Choosing N-representability conditions beyond P, Q and G: 8 electrons in 7 orbitals of carbonyl ylide with its C3–H7 bond stretched to 1.70 Å

Carbonyl ylide (C₂H₄O, SMILES C=[O+][CH2-], with its heavy atoms numbered from the left), with its C3–H7 bond stretched from 1.07 to 1.70 Å. Bond lengths in Å: C1–O, O–C3 1.29. We keep 8 electrons in 7 localized RHF/6-31G orbitals, and freeze the other 16. Filled in the mean field: 1 = σ(O–C3), 2 = σ(C3–H7), 3 = π(C1–O–C3), 4 = p(C1) − p(C3). Empty: 5 = π*(C1–O–C3), 6 = σ*(C3–H7), 7 = σ*(O–C3).

H = Σ h_pq E_pq + ½ Σ (pq|rs)(E_pq E_rs − δ_qr E_ps), where E_pq = a_p†a_q + b_p†b_q, and a and b annihilate up and down electrons. Our bounds are for this finite model, defined by these rounded integrals, with h_pq = h_qp, (pq|rs) = (qp|rs) = (rs|pq) and all others zero. Repulsion integrals under 12 were replaced by their mean field. All energies are in millihartree.
h11 = −4678, h22 = −2786, h33 = −3609, h44 = −2576, h55 = −2839, h66 = −2528, h77 = −3139, h12 = −94, h16 = 40, h17 = −193, h26 = −512, h27 = 110, h34 = 214, h35 = 410, h45 = 344, h67 = 110
(11|11) = 884, (11|22) = 342, (11|33) = 612, (11|44) = 376, (11|55) = 491, (11|66) = 372, (11|77) = 729, (22|22) = 523, (22|33) = 271, (22|44) = 283, (22|55) = 289, (22|66) = 522, (22|77) = 382, (33|33) = 596, (33|44) = 354, (33|55) = 470, (33|66) = 287, (33|77) = 524, (44|44) = 383, (44|55) = 386, (44|66) = 292, (44|77) = 380, (55|55) = 446, (55|66) = 304, (55|77) = 465, (66|66) = 558, (66|77) = 412, (77|77) = 689
(13|13) = 64, (14|14) = 12, (15|15) = 22, (16|16) = 14, (17|17) = 171, (24|24) = 17, (25|25) = 13, (26|26) = 166, (27|27) = 21, (34|34) = 54, (35|35) = 119, (37|37) = 23, (45|45) = 139, (46|46) = 13, (47|47) = 16, (56|56) = 12, (57|57) = 26, (67|67) = 27
(11|16) = −28, (11|17) = 117, (11|26) = 113, (11|27) = −37, (11|34) = −54, (11|35) = −138, (11|45) = −73, (11|67) = −39, (22|12) = 12, (22|16) = 22, (22|17) = −54, (22|34) = −65, (22|35) = 14, (22|45) = −106, (33|16) = −21, (33|17) = 116, (33|26) = 71, (33|27) = −24, (33|35) = −151, (33|67) = −26, (44|17) = −21, (44|26) = 79, (44|35) = 25, (55|16) = −12, (55|17) = 41, (55|26) = 84, (55|35) = −52, (66|16) = 21, (66|17) = −58, (66|34) = −67, (66|45) = −111, (77|16) = −17, (77|17) = 31, (77|26) = 133, (77|27) = −19, (77|34) = −69, (77|35) = −81, (77|45) = −108, (77|67) = −19
(12|17) = −14, (12|26) = 14, (13|14) = −18, (13|15) = −23, (13|37) = 17, (13|47) = 14, (13|57) = −35, (14|47) = −13, (14|57) = 14, (15|37) = −21, (16|17) = −20, (16|35) = 13, (17|26) = −33, (17|34) = 34, (17|35) = −99, (17|45) = 52, (17|67) = −17, (24|25) = −14, (24|46) = 13, (24|56) = −13, (25|46) = −12, (25|56) = 12, (26|34) = −28, (26|45) = −46, (27|35) = 12, (27|67) = 22, (34|45) = 83, (35|67) = 16, (46|56) = −12, (47|57) = −15

How cheaply can we bound the energy E of the lowest singlet to within 0.4? The variational 2-RDM (two-electron reduced density matrix) lower bound, or bootstrap, is a semidefinite program. Its unknowns are the one- and two-body moments (expectation values), and it minimizes ⟨H⟩ under conditions that the true state meets. The moments that it finds, the minimizer, need not be those of any state. They can be taken real, and averaged over spin rotations and the changes of orbitals' signs that leave H unchanged. We start with the sum rules ⟨N⟩ = 8, ⟨E_pq N⟩ = 8⟨E_pq⟩ and ⟨S²⟩ = 0, and with ⟨O†O⟩ ≥ 0 for every O that removes two electrons (the P condition), adds two (Q) or moves one (G). At each step we try further conditions, going on to larger ones, up to a limit, if none gains much. We shortlist them by their results, and from that list keep the cheapest that meets the target, or else the cheapest that gains at least two thirds as much as the best.

For orbital 1, say, α1 = a1†a1, β1 = b1†b1, α1′ = 1 − α1, n1 = E11, m1 = 2 − n1, S1 is its spin, and z1, s1 and d1 project on zero, single and double occupation. A configuration lists the number of electrons in each orbital. The upper bound comes from a trial state, here the lowest singlet eigenvector, at −16382.943. Its main configurations, with their weights rounded down, are 2222000 83.2%, 2220200 9.4%, 2022020 3.6%, 2121110 1.0%, 2202200 0.54%, 1212101 0.52%. Numbers are computed in floating point unless they are called proved. Proved bounds are rounded outwards. Unproved energies and gains can be off by 1 in their last digit, as we round them so that they add up. Working uses the printed numbers, an expectation value given without working uses the unrounded moments, and a 0 may be a small number rounded.

Step 1. P, Q and G give −16393.171, which leaves a gap of 10.228. We show a few of the moments, rounded, in units of 10⁻⁴. We mostly pick ones that differ a lot from the trial state's, or that a test below depends on.
moment | meaning | trial state | minimizer
m2n5 | holes in σ(C3–H7) times electrons in π*(C1–O–C3) | 316 | 622
m2n6 | holes in σ(C3–H7) times electrons in σ*(C3–H7) | 1777 | 2009
m4n6 | holes in orbital 4 times electrons in σ*(C3–H7) | 298 | 789
n5n6 | electrons in π*(C1–O–C3) times electrons in σ*(C3–H7) | 316 | 855
S3·S4 | spin correlation of π(C1–O–C3) and orbital 4 | −3 | −56
E53 | an electron from π(C1–O–C3) to π*(C1–O–C3) | −496 | −427
E52E64 | electrons from σ(C3–H7) to π*(C1–O–C3) and from orbital 4 to σ*(C3–H7) | 1080 | 1567
Against the trial state, the minimizer changes the terms of H that move no electrons by +14.97. Among the others, it saves most on moving two electrons from σ(C3–H7) and orbital 4 to π*(C1–O–C3) and σ*(C3–H7) (−3.37), then an electron from π(C1–O–C3) to π*(C1–O–C3) (−3.14), then two electrons from σ(O–C3) and π(C1–O–C3) to π*(C1–O–C3) and σ*(O–C3) (−2.81).
With K = n5 + n6 + n7 electrons excited, ⟨K(K − 1)⟩/⟨K⟩ would be 1 for double excitations alone. It is 1.15 in the trial state and 1.48 in the minimizer, whose excitations come in larger bunches.

Erdahl's T1 condition is ⟨O†O + OO†⟩ ≥ 0 for any sum O of products of three annihilators. The three-body terms cancel. T2 is like T1, but for products of a creator followed by two annihilators. The negative eigenvalues of the whole T1 matrix, over spin orbitals, add up to −2169 in those units, with most weight on products of the orbitals 246 (17%), 256 (7%), 357 (7%) and 157 (7%). Those of T2 add up to −12075, led by 5†26 (4%), 2†25 (4%), 2†26 (3%) and 2†24 (3%).

To find the numbered tests, we scan thousands of simple inequalities at the minimizer, and pick a few that it breaks, favouring short ones with a large estimated gain.

(1) X = α2′ + α4′ − α6 takes integer values, so X(X − 1) ≥ 0.
⟨½X(X − 1)⟩ = ⟨α6 + α2′α4′ − α2′α6 − α4′α6⟩ = 575 + 101 − 505 − 198 = −27, which is impossible. The trial state gives 3.6.

(2) This tests the amplitude for moving two electrons from σ(C3–H7) and π*(C1–O–C3) to orbital 4 and σ*(C3–H7) with the T1 operators u = b2a4a6, v = a2a4b6 and w = a2b2a5, writing (u,v) for ⟨u†v + vu†⟩.
(u,u) = ⟨β2α4α6 + β2′α4′α6′⟩ = ⟨α6 + β2′α4′ − β2′α6 − α4′α6⟩ = 575 + 160 − 499 − 198 = 38
(v,v) = ⟨α2α4β6 + α2′α4′β6′⟩ = ⟨β6 + α2′α4′ − α2′β6 − α4′β6⟩ = 575 + 101 − 499 − 197 = −20, which is already impossible
(w,w) = ⟨α2β2α5 + α2′β2′α5′⟩ = ⟨α5 + α2′β2′ − α2′α5 − β2′α5⟩ = 1233 + 467 − 144 − 167 = 1389
(u,v) = ⟨−a2†b6†b2a6⟩ = −6
(u,w) = ⟨−a4†a6†a5a2⟩ = −338
(v,w) = ⟨−a4†b6†b2a5⟩ = −33
For O = 8u + 5v + 2w, (O,O) = 64(38) + 25(−20) + 4(1389) + 80(−6) + 32(−338) + 20(−33) = −4468, which is impossible. The trial state gives 1188.

Braces limit O to some orbitals. Three sets in braces give the orbitals for each of O's three factors. Doublet or quartet limits O to that spin. We can ask that a few orbitals have a positive reduced density matrix, with only the electron numbers and spins that the other orbitals can complete. Its higher moments are new unknowns, shared with any other condition on those orbitals.
A condition's cost is its number of Lagrange multipliers: one for an equation or inequality, and r(r + 1)/2 for each spin block with r rows, which makes 3724 for P, Q and G. Its least eigenvalue is that of its matrix at the current minimizer, in the moments' units, with a row for each distinct product of operators. Its gain is the rise in the bound when we add it and solve again. A density matrix has a row for each allowed state. Higher moments are chosen to make the least eigenvalue as large as possible, even where kept conditions share them.
To search for good orbitals for a type of condition, we estimate the gains of many choices, solve with up to three of the most promising, and list the best. Other candidates may just take the orbitals of a numbered test. In all we solve with 11 conditions, and list 8.
condition | cost | least eigenvalue | gain
(2) with any coefficients | 6 | −49 | 0.932
(1) for every choice of orbitals | 35 | – | 0.510
density matrix of {2,4,6} | 105 | −1.7 | 1.021
density matrices of {2,3,5} and {3,4,5} | 210 | −6.7 | 1.184
T2 on {3,4,5} | 423 | −28 | 0.316
quartet T1 | 630 | −32 | 1.118
T2 on {2,4,5}†{2,4}{2,5,6} | 681 | −118 | 2.170
quartet T2 on {2,3,4,5}†{2,4,5,6}{3,4,5,6} | 820 | −112 | 2.881
We keep T2 on {2,4,5}†{2,4}{2,5,6}, and the gap falls to 8.058.

Step 2.
moment | meaning | trial state | minimizer
n6 | electrons in σ*(C3–H7) | 954 | 1142
m2n6 | holes in σ(C3–H7) times electrons in σ*(C3–H7) | 1777 | 1942
S1·S5 | spin correlation of σ(O–C3) and π*(C1–O–C3) | 13 | 35
S3·S4 | spin correlation of π(C1–O–C3) and orbital 4 | −3 | −48
E62E54 | electrons from σ(C3–H7) to σ*(C3–H7) and from orbital 4 to π*(C1–O–C3) | 896 | 1157
⟨K(K − 1)⟩/⟨K⟩ is 1.33, against 1.15 in the trial state.

The negative eigenvalues of T1 add up to −1730, led by 246 (10%), 157 (7%), 137 (6%) and 357 (6%). Those of T2 add up to −8966, led by 5†26 (2%), 2†26 (2%), 4†35 (2%) and 2†25 (2%).

(3) X = n6 − m2, the electrons in σ(C3–H7) and σ*(C3–H7) less 2, takes integer values, so X² ≥ X.
⟨X⟩ = ⟨n6 − m2⟩ = 1142 − 986 = 156
⟨X²⟩ = ⟨m2 + n6 + 2 z2 + 2 d6 − 2 m2n6⟩ = 986 + 1142 + 2(422) + 2(493) − 2(1942) = 74
⟨½X(X − 1)⟩ = ½(74) − ½(156) = −41, which is impossible. The trial state gives 7.8. Mixing in 41/48.8 ≈ 84% of the trial state would repair it, so alone it can close at most that much of the gap.

(4) The spin of π*(C1–O–C3) can couple to σ(O–C3) only while that holds one electron, and S1·S5 is −¾ in a singlet and ¼ in a triplet. So S1·S5 ≤ ¼ s1.
⟨¼ s1 − S1·S5⟩ = ¼(98) − 35 = −10.5, which is impossible. The trial state gives 10.9. So alone it can close at most 10.5/21.4 ≈ 49% of the gap.

Occupation probabilities are only the diagonal of a density matrix: each pattern of up and down electrons on the orbitals gets a nonnegative probability.
We solve with 28 conditions, and list 12. From a long list like this one we also drop some at random, but never the best of all.
condition | cost | least eigenvalue | gain
(3) alone | 1 | – | 0.242
(4) alone | 1 | – | 0.032
density matrix of {1,5} | 15 | −5.1 | 0.032
density matrix of {2,6} | 15 | −5.1 | 0.242
occupation probabilities of {3,4,5} | 36 | −0.98 | 0.179
density matrices of {1,4,7} and {3,4,5} | 210 | −3.3 | 1.154
quartet T1 | 630 | −27 | 0.984
T2 on {3,4,5}†{1,2}{2,6,7} | 681 | −54 | 1.004
quartet T2 on {2,3,4,5}†{2,4,5,6}{3,4,5,6} | 820 | −28 | 0.713
T1 on {1,3,4,5,7} | 875 | −54 | 1.416
T2 on {3,4,5}†{1,2,6}{1,2,6,7} | 1206 | −64 | 1.438
T1 on {1,6}{2,4,6,7}{1,2,3,5,7} | 2046 | −41 | 1.459
We keep the density matrices of {1,4,7} and {3,4,5}, and the gap falls to 6.904.

Step 3.
moment | meaning | trial state | minimizer
d7 | σ*(O–C3) doubly occupied | 37 | 60
m1m2 | holes in σ(O–C3) times holes in σ(C3–H7) | 24 | 138
m2n7 | holes in σ(C3–H7) times electrons in σ*(O–C3) | 27 | 137
S5·S7 | spin correlation of π*(C1–O–C3) and σ*(O–C3) | −19 | −43
E62E54 | electrons from σ(C3–H7) to σ*(C3–H7) and from orbital 4 to π*(C1–O–C3) | 896 | 1099

The negative eigenvalues of T1 add up to −1301, led by 256 (12%), 246 (9%), 137 (6%) and 157 (5%). Those of T2 add up to −7262, led by 4†26 (3%), 5†26 (3%), 6†56 (3%) and 6†46 (2%).

(5) W = 2 S1·S7 + S5·S7 vanishes unless σ*(O–C3) has an unpaired electron. If only orbital 1 has one too, W ≥ −3/2, and if only 5 has, W ≥ −¾. If both have, W is ¾ in the quartet and −¾ ± ½√3 in the doublets. So, rounding down, W ≥ −(13/8) s7.
⟨(13/8) s7 + 2 S1·S7 + S5·S7⟩ = (13/8)(88) + 2(−64) + (−43) = −28, which is impossible. The trial state gives 12.1.

T2′ extends T2 by letting each of its two squares add its own single annihilators, on any of the same orbitals, to O.
We solve with 21 conditions, and list 10.
condition | cost | least eigenvalue | gain
density matrix of {1,5,7} | 105 | −1.4 | 0.211
(5) for every choice of orbitals | 210 | – | 0.112
T2 on {1,5,7} | 423 | −13 | 0.127
quartet T2 on {1,2,3,4,6}†{2,5,6}{4,5,6} | 465 | −28 | 0.376
T2 on {1,5,7}†{1,3,7}{2,6,7} | 1626 | −16 | 0.528
T1 on {1,6}{2,4,6,7}{1,2,3,5,7} | 2046 | −31 | 1.273
T1 on {1,2,3,5,6,7} | 2695 | −31 | 1.555
T2′ on {1,2,6,7} | 2928 | −44 | 0.758
quartet T2 on {1,2,4,5,6,7} | 4095 | −49 | 1.833
T2 on {1,3,5,7}†{1,2,3,6}{2,3,6,7} | 5098 | −26 | 1.000
We keep T1 on {1,6}{2,4,6,7}{1,2,3,5,7}, and the gap falls to 5.631.

Step 4.
moment | meaning | trial state | minimizer
m1n7 | holes in σ(O–C3) times electrons in σ*(O–C3) | 231 | 271
m3n6 | holes in π(C1–O–C3) times electrons in σ*(C3–H7) | 21 | 151
n6n7 | electrons in σ*(C3–H7) times electrons in σ*(O–C3) | 22 | 138
E31² | a pair from σ(O–C3) to π(C1–O–C3) | 24 | 53
E62E54 | electrons from σ(C3–H7) to σ*(C3–H7) and from orbital 4 to π*(C1–O–C3) | 896 | 1096
Against the trial state, the minimizer changes the terms of H that move no electrons by +9.10. Among the others, it saves most on moving two electrons from σ(C3–H7) and orbital 4 to π*(C1–O–C3) and σ*(C3–H7) (−2.18), then two electrons from σ(O–C3) and π(C1–O–C3) to π*(C1–O–C3) and σ*(O–C3) (−1.85), then a pair from π(C1–O–C3) to π*(C1–O–C3) (−1.24).

The negative eigenvalues of T1 add up to −753, led by 266 (8%), 256 (6%), 357 (6%) and 246 (5%). Those of T2 add up to −5098, led by 4†26 (3%), 5†45 (3%), 2†26 (3%) and 4†45 (2%).

(6) This tests the amplitude for moving a pair from σ(O–C3) to π(C1–O–C3) with the T1 operators u = a1b1a7, v = b1a2a7, w = a3b3a7 and x = a2b2a7.
(u,u) = ⟨α1β1α7 + α1′β1′α7′⟩ = ⟨α7 + α1′β1′ − α1′α7 − β1′α7⟩ = 102 + 45 − 90 − 45 = 12
(v,v) = ⟨β1α2α7 + β1′α2′α7′⟩ = ⟨α7 + β1′α2′ − β1′α7 − α2′α7⟩ = 102 + 26 − 45 − 33 = 50
(w,w) = ⟨α3β3α7 + α3′β3′α7′⟩ = ⟨α7 + α3′β3′ − α3′α7 − β3′α7⟩ = 102 + 78 − 28 − 39 = 113
(x,x) = ⟨α2β2α7 + α2′β2′α7′⟩ = ⟨α7 + α2′β2′ − α2′α7 − β2′α7⟩ = 102 + 424 − 33 − 28 = 465
(u,v) = ⟨a2†a1β1′ − a2†a1α7⟩ = 1 − 14 = −13
(u,w) = ⟨a3†b3†b1a1⟩ = 27
(u,x) = ⟨a2†b2†b1a1⟩ = 43
(v,w) = ⟨−a3†b3†b1a2⟩ = 8
(v,x) = ⟨b2†b1α2′ − b2†b1α7⟩ = 34 − 0 = 34
(w,x) = ⟨a3†b3†b2a2⟩ = −12
For O = 8u + 3v − 2w − x, (O,O) = 64(12) + 9(50) + 4(113) + 465 + 48(−13) − 32(27) − 16(43) − 12(8) − 6(34) + 4(−12) = −389, which is impossible. The trial state gives 555.

We solve with 9 conditions, and list 7.
condition | cost | least eigenvalue | gain
T1 on {1,2,3,7} | 220 | −7.0 | 0.100
quartet T1 | 630 | −14 | 0.213
density matrix of {1,2,3,7} | 902 | −0.34 | 0.444
quartet T2 on {1,2,3,4,5,7}†{1,3,5,6,7}{2,3,5,6,7} | 4095 | −15 | 0.865
T2 on {1,2,3,4,5,6}†{2,4,6}{2,5,6} | 4236 | −35 | 0.603
all of T1 | 6958 | −41 | 1.776
T2 on {1,2,3,4,5,6,7}†{2,4,5}{2,3,4,5,6} | 12894 | −43 | 1.340
We keep all of T1, and the gap falls to 3.855.

Step 5.
moment | meaning | trial state | minimizer
m2n6 | holes in σ(C3–H7) times electrons in σ*(C3–H7) | 1777 | 1855
m2n7 | holes in σ(C3–H7) times electrons in σ*(O–C3) | 27 | 104
m3n6 | holes in π(C1–O–C3) times electrons in σ*(C3–H7) | 21 | 110
E53² | a pair from π(C1–O–C3) to π*(C1–O–C3) | −1412 | −1521
E62E54 | electrons from σ(C3–H7) to σ*(C3–H7) and from orbital 4 to π*(C1–O–C3) | 896 | 1115

The whole T1 matrix has hardly any negative part. The negative eigenvalues of T2 add up to −1862, led by 5†45 (4%), 4†45 (4%), 2†26 (4%) and 3†45 (3%).

(7) X = α6 + β6 + α7 − α2′ − β2′ takes integer values, so X(X − 1) ≥ 0.
⟨½X(X − 1)⟩ = ⟨α2′ + β2′ + α2′β2′ − α2′α6 − β2′α6 − α2′β6 − β2′β6 − α2′α7 − β2′α7 + α6β6 + α6α7 + β6α7⟩ = 493 + 493 + 429 − 467 − 461 − 461 − 467 − 26 − 25 + 445 + 15 + 17 = −15, which is impossible. The trial state gives 5.3.

condition | cost | least eigenvalue | gain
density matrix of {2,6,7} | 105 | −0.52 | 0.056
(7) for every choice of orbitals | 105 | – | 0.046
quartet T1 | 630 | 0 | 0.000
quartet T2 | 10878 | −18 | 0.997
T2 on {1,2,3,4,5,6}†{2,4,5,6}{2,3,4,5,6} | 12270 | −23 | 0.571
T2 on {1,2,3,4,5,6,7}†{2,4,5}{2,3,4,5,6} | 12894 | −21 | 0.454
T2′ on {1,2,3,4,5,6} | 30201 | −55 | 1.299
T2′ on {1,2,3,4,5,6}†{4,5,6,7}{1,2,3,4,5} | 31818 | −56 | 1.801
The last addition has cut the gain of quartet T1 from 0.213 to 0.000. We keep T2′ on {1,2,3,4,5,6}, and the gap falls to 2.556.

Step 6.
moment | meaning | trial state | minimizer
n6 | electrons in σ*(C3–H7) | 954 | 988
S2·S4 | spin correlation of σ(C3–H7) and orbital 4 | −75 | −88
S5·S6 | spin correlation of π*(C1–O–C3) and σ*(C3–H7) | −76 | −87
E53² | a pair from π(C1–O–C3) to π*(C1–O–C3) | −1412 | −1503
E62E54 | electrons from σ(C3–H7) to σ*(C3–H7) and from orbital 4 to π*(C1–O–C3) | 896 | 977

The whole T1 matrix has hardly any negative part. The negative eigenvalues of T2 add up to −588, led by 3†15 (4%), 5†37 (4%), 2†17 (3%) and 3†35 (3%).

We solve with 8 conditions, and list 6.
condition | cost | least eigenvalue | gain
occupation probabilities of {1,2,3} | 36 | 0.59 | 0.000
quartet T1 | 630 | 0 | 0.000
quartet T2 | 10878 | −7.2 | 0.383
T2 on {1,2,3,4,5,7} | 27531 | −13 | 0.456
T2′ on {1,2,3,4,5,6}†{4,5,6,7}{1,2,3,4,5} | 31818 | −32 | 0.800
all of T2′ | 74781 | −38 | 2.015
We keep all of T2′, and the gap falls to 0.541.

We stop here, as the conditions have grown too costly.

These six additions cost 114877, and fall short of the target. Leaving out each addition in turn would lose 0.000, 0.000, 0.000, 0.007, 0.000 and 2.015. For comparison, P, Q and G would leave 4.125 with all of T1 at a cost of 6958, or 0.548 with all of T2′ at a cost of 74781.

For the conditions that we kept, the Lagrange multipliers write H as a constant plus terms with nonnegative expectation values (a sum-of-squares certificate, too long to print). Rounding them and the trial state, checking in exact arithmetic and rounding the result outwards proves −16383.485 ≤ E ≤ −16382.943.
Evaluating the certificate in the trial state shows where the remaining gap is, rounded so as to add up: 0.006 in P, 0.017 in Q, 0.216 in G, 0.014 in all of T1 and 0.288 in all of T2′. The other conditions have under 0.001 each.